Certified bond orders and charges of a 10-site piece of the triangular lattice in the Hubbard model

The sites, with one orbital each, lie on a triangular grid:

 1   2   3   4   5
   6   7   8   9
        10

The 17 nearest-neighbour bonds are 1–2–3–4–5, 6–7–8–9, 1–6, 2–6, 2–7, 3–7, 3–8, 4–8, 4–9, 5–9, 7–10 and 8–10. The Hamiltonian is H = −t Σ hᵢⱼ + U Σ nᵢ↑nᵢ↓, where hᵢⱼ = Σσ (c†ᵢσ cⱼσ + h.c.) hops along a bond. Here t = 1 and U = 2, so energies are in units of t.

Consider the lowest state of this finite lattice model with eight electrons and total spin S = Sᶻ = 0, or the equal mixture if there are several. We bound its expectation values of 12 local operators X, such as h₁₆, n₃, n₁↑n₁↓ and S₁·S₆. A bond's order is ⟨hᵢⱼ⟩/2.

Bounds are rounded outwards (lower ones down, upper ones up, after a tiny safety margin that can shift even round values). Ratios and percentages come from the printed numbers.

The one-electron levels are −3.769, −2.414, −1.242, −0.349, 0.414, 0.767, 1, 1.594 and 2 (twice), so eight free electrons close a shell below a gap of 0.763. Site by site, the frontier orbitals are (0.21, −0.20, −0.64, −0.20, 0.21, 0.27, 0.09, 0.09, 0.27, 0.51) at −0.349 and (0.56, −0.12, 0, 0.12, −0.56, −0.12, −0.40, 0.40, 0.12, 0) at 0.414. A Lanczos vector of spin 0 over 44,100 determinants shows that the lowest singlet has ⟨H⟩ ≤ −12.7188, against −12.2507 for the best determinant found, a correlation energy of 0.4681. So that singlet's ⟨X⟩ lies between the least and greatest values over all moments that obey its ceiling on ⟨H⟩, make ⟨A†B⟩ a positive semidefinite matrix, and have ⟨A†Z⟩ = 0 for Z = Σnᵢ − 8 and the total Sᶻ and S⁺. They are also invariant under spin rotations and the symmetry (1↔5, 2↔4, 6↔9, 7↔8). A and B run over 1, cᵢσ, nᵢ, nᵢ↑nᵢ↓, cᵢ↑cᵢ↓ and the spins Sᵢ and the families below, together with adjoints, spin-rotated images and i ↔ j.

level | added | moments | ⟨H⟩ ≥ | room under the ceiling | room/correlation energy | seconds for all X
1 | nᵢ↓cᵢ↑ on the 10 sites | 254 | −13.2262 | 0.5074 | 108% | 2.0
2 | Sᶻᵢcⱼ↑ + S⁻ᵢcⱼ↓ on the 17 bonds | 760 | −12.8930 | 0.1742 | 37% | 13
3 | Sᶻᵢcₖ↑ + S⁻ᵢcₖ↓ on the 16 pairs i, k two bonds apart | 1602 | −12.8065 | 0.0877 | 19% | 75
4 | stationarity conditions, ⟨[H, A†B]⟩ = 0, true of any eigenstate, for A and B of the form cᵢ↑ or nᵢ↓cᵢ↑ | 1668 | −12.8049 | 0.0861 | 18% | 86

Each end of each interval on ⟨X⟩ has its own verified certificate.

X | free electrons | level 1 | level 2 | level 3 | level 4 | symmetry-averaged trial state
h₁₂ | 0.959 | [0.32, 1.45] | [0.58, 1.21] | [0.683, 1.121] | [0.775, 1.024] | 0.904
h₁₆ | 1.375 | [0.56, 1.66] | [0.92, 1.53] | [1.083, 1.474] | [1.135, 1.408] | 1.339
h₂₃ | 0.962 | [0.24, 1.28] | [0.59, 1.20] | [0.764, 1.160] | [0.822, 1.077] | 1.009
h₂₆ | 1.021 | [0.41, 1.45] | [0.63, 1.25] | [0.707, 1.141] | [0.802, 1.072] | 0.927
h₃₇ | 0.618 | [0.06, 1.12] | [0.30, 0.91] | [0.367, 0.794] | [0.492, 0.696] | 0.577
h₁₆ − h₃₇ | 0.757 | [−0.26, 1.33] | [0.17, 1.08] | [0.397, 1.006] | [0.497, 0.863] | 0.762
n₃ | 1.176 | [0.41, 1.42] | [0.69, 1.29] | [0.801, 1.229] | [0.898, 1.094] | 1.044
n₇ | 0.692 | [0.48, 1.07] | [0.59, 0.93] | [0.626, 0.850] | [0.700, 0.793] | 0.729
n₁↑n₁↓ | 0.120 | [0.00, 0.25] | [0.020, 0.167] | [0.033, 0.137] | [0.050, 0.112] | 0.081
n₃↑n₃↓ | 0.346 | [−0.01, 0.48] | [0.04, 0.38] | [0.092, 0.340] | [0.121, 0.280] | 0.225
S₁·S₆ | −0.177 | [−0.62, 0.62] | [−0.38, −0.08] | [−0.335, −0.156] | [−0.325, −0.167] | −0.247
S₃·S₇ | −0.036 | [−0.63, 0.63] | [−0.23, 0.06] | [−0.127, 0.020] | [−0.122, 0.014] | −0.032

Level 2 proves that ⟨h₁₆⟩ > ⟨h₃₇⟩. Level 4 proves that the interaction lowers ⟨n₁↑n₁↓⟩. No level proves that the interaction lowers ⟨S₁·S₆⟩, as in the trial state. Subtracting level 4's intervals of h₁₆ and h₃₇ would give [0.439, 0.916], 1.30 times as wide as bounding the difference itself. Stationarity narrows the intervals by 7% for S₃·S₇ up to 58% for n₇.

A worse trial state raises the ceiling. At level 3 the interval for h₃₇ then grows like this:

ceiling raised by | room | interval | width/√room
0 | 0.0877 | [0.367, 0.794] | 1.4
0.09 | 0.1777 | [0.271, 0.879] | 1.4
0.3 | 0.3877 | [0.113, 1.013] | 1.4
1 | 1.0877 | [−0.232, 1.262] | 1.4

From the first row to the third, the width goes as the room to the power 0.50, near the ½ expected if the least energy at fixed ⟨X⟩ is quadratic in ⟨X⟩.